The one-dimensional soft-Coulomb model of He₂⁺

Three electrons on a continuous line repel by w(r) = 1/√(r² + 0.5625), in atomic units. Fixed nuclei of charges 2 and 2 at x = −1.5 and 1.5 attract each with v(x) = −2/√((x + 1.5)² + 0.5625) − 2/√((x − 1.5)² + 0.5625). E is the lowest doublet, and E′ the second doublet. Nuclear repulsion is not included.

Bounds, including those on v, orbital energies and Onsager's cost, are rounded outwards (lower ones down, upper ones up). Gaps and the percentage recovered come from the printed numbers.

Cutting the line at ±8 with Neumann conditions can only lower E, and v ≥ −0.516 outside. With one, two or three electrons out there, their repulsion dropped and the rest bounded as below, the energy is at least −4.852 − 0.516 = −5.368, −2.705 − 2 × 0.516 = −3.737 or −3 × 0.516 = −1.548. So a lower bound for |x| < 8 holds on the whole line, up to −5.368.

At the nuclei, v(1.5) = −2/√9.5625 − 8/3 = −3.313. Inside the cuts, orbitals 1 to 5 have energies of at least −2.705, −2.477, −1.652, −1.185, −0.856. Dropping w gives E ≥ −2 × 2.705 − 2.477 = −7.887.

Onsager: w is positive definite, so the three electrons with countercharges 1.2 and 1.2 at −1.5 and 1.5 have energy ≥ 0, self-terms included. In place of their repulsion, v becomes −0.8/√((x + 1.5)² + 0.5625) − 0.8/√((x − 1.5)² + 0.5625), at a cost of ½(3 + 1.2² + 1.2²)w(0) + 1.44w(3) ≤ 4.386. The new levels inside the cuts give E ≥ −2 × 1.025 − 0.792 − 4.386 = −7.228, recovering 39% of w's effect (about 1.71).

A preliminary trial state gives E ≤ −6.17. Bazley's inequality w ≥ P[P(w + c)⁻¹P]⁻¹P − c holds for any projection P and shift c > 0. If P keeps the orbital products with energy under the cutoff −6.17 + 3c, all others stay at or above −6.17, and a finite matrix gives the bound. Projected singly, the pairs in the orbitals (1,1,2), even or odd under exchange, would trade means for harmonic means:
pair | number | ⟨w⟩ | 1/⟨1/(w + 0.05)⟩ − 0.05
(1,1) even | 1 | 0.723 | 0.568
(1,2) odd | 1.5 | 0.677 − 0.275 ≈ 0.402 | 0.361
(1,2) even | 0.5 | 0.677 + 0.275 ≈ 0.952 | 0.844
First order is about −7.887 + 0.723 + 1.5 × 0.402 + 0.5 × 0.952 ≈ −6.085. The cutoff −6.02 keeps 14 doublets and gives −6.220. The best trial state's main configurations in the first eight orbitals have these uncertified weights.
orbitals | energy | in that matrix's lowest state | in the best trial state
(1,1,2) | −2 × 2.705 − 2.477 = −7.887 | 0.9449 | 0.9318
(1,2,3) | −2.705 − 2.477 − 1.652 = −6.834 | 0.0382 | 0.0401
(1,1,4) | −2 × 2.705 − 1.185 = −6.595 | 0.0137 | 0.0170
(1,2,5) | −2.705 − 2.477 − 0.856 = −6.038 | 0.0020 | 0.0029
(2,3,3) | −2.477 − 2 × 1.652 = −5.781 | left out | 0.0027
(1,3,4) | −2.705 − 1.652 − 1.185 = −5.542 | left out | 0.0011
(2,2,4) | −2 × 2.477 − 1.185 = −6.139 | 0.0010 | 0.0009
all others | – | 0.0002 | 0.0035

Rayleigh–Ritz with walls at ±8 gives upper bounds, and gaps are relative to w's effect, 1.71.
c | cutoff | Neumann states | lower | upper | gap | time
0.05 | −6.02 | 14 | −6.220 | −6.160 | 3.5% | 30 ms
0.3 | −5.27 | 35 | −6.194 | −6.170 | 1.4% | 40 ms
0.7 | −4.07 | 94 | −6.1838 | −6.1759 | 0.46% | 60 ms
1.5 | −1.67 | 397 | −6.1794 | −6.1777 | 0.099% | 0.14 s
3 | 2.83 | 1464 | −6.17837 | −6.17811 | 0.015% | 1.2 s
So −6.17837 ≤ E ≤ −6.17811. The trial state has ⟨Σw⟩ ≈ 1.62 and largest natural occupations 1.972, 0.999, 0.024, 0.004, with 1.50 and 1.50 electrons nearest to x = −1.5 and 1.5.

The same method encloses the other state.
state | bound without w (inside the cuts) | main orbitals and weight | lower | upper | minus E
second doublet | −7.659 | (1,2,2), 93% | −5.98673 | −5.98641 | [0.19138, 0.19196]

Moving the two nuclei gives:
distance | nuclear repulsion | that plus E | E′ − E
2 | 4w(2) = 1.8727 | [−4.9215, −4.9203] | [0.4628, 0.4654]
2.5 | 4w(2.5) = 1.5325 | [−4.91598, −4.91509] | [0.30101, 0.30420]
3 | 4w(3) = 1.293523 | [−4.88485, −4.88458] | [0.19138, 0.19196]
3.5 | 4w(3.5) = 1.1175 | [−4.8544, −4.8526] | [0.1176, 0.1214]
4.5 | 4w(4.5) = 0.8768 | [−4.8105, −4.8087] | [0.0406, 0.0470]
The total rises at each step outwards.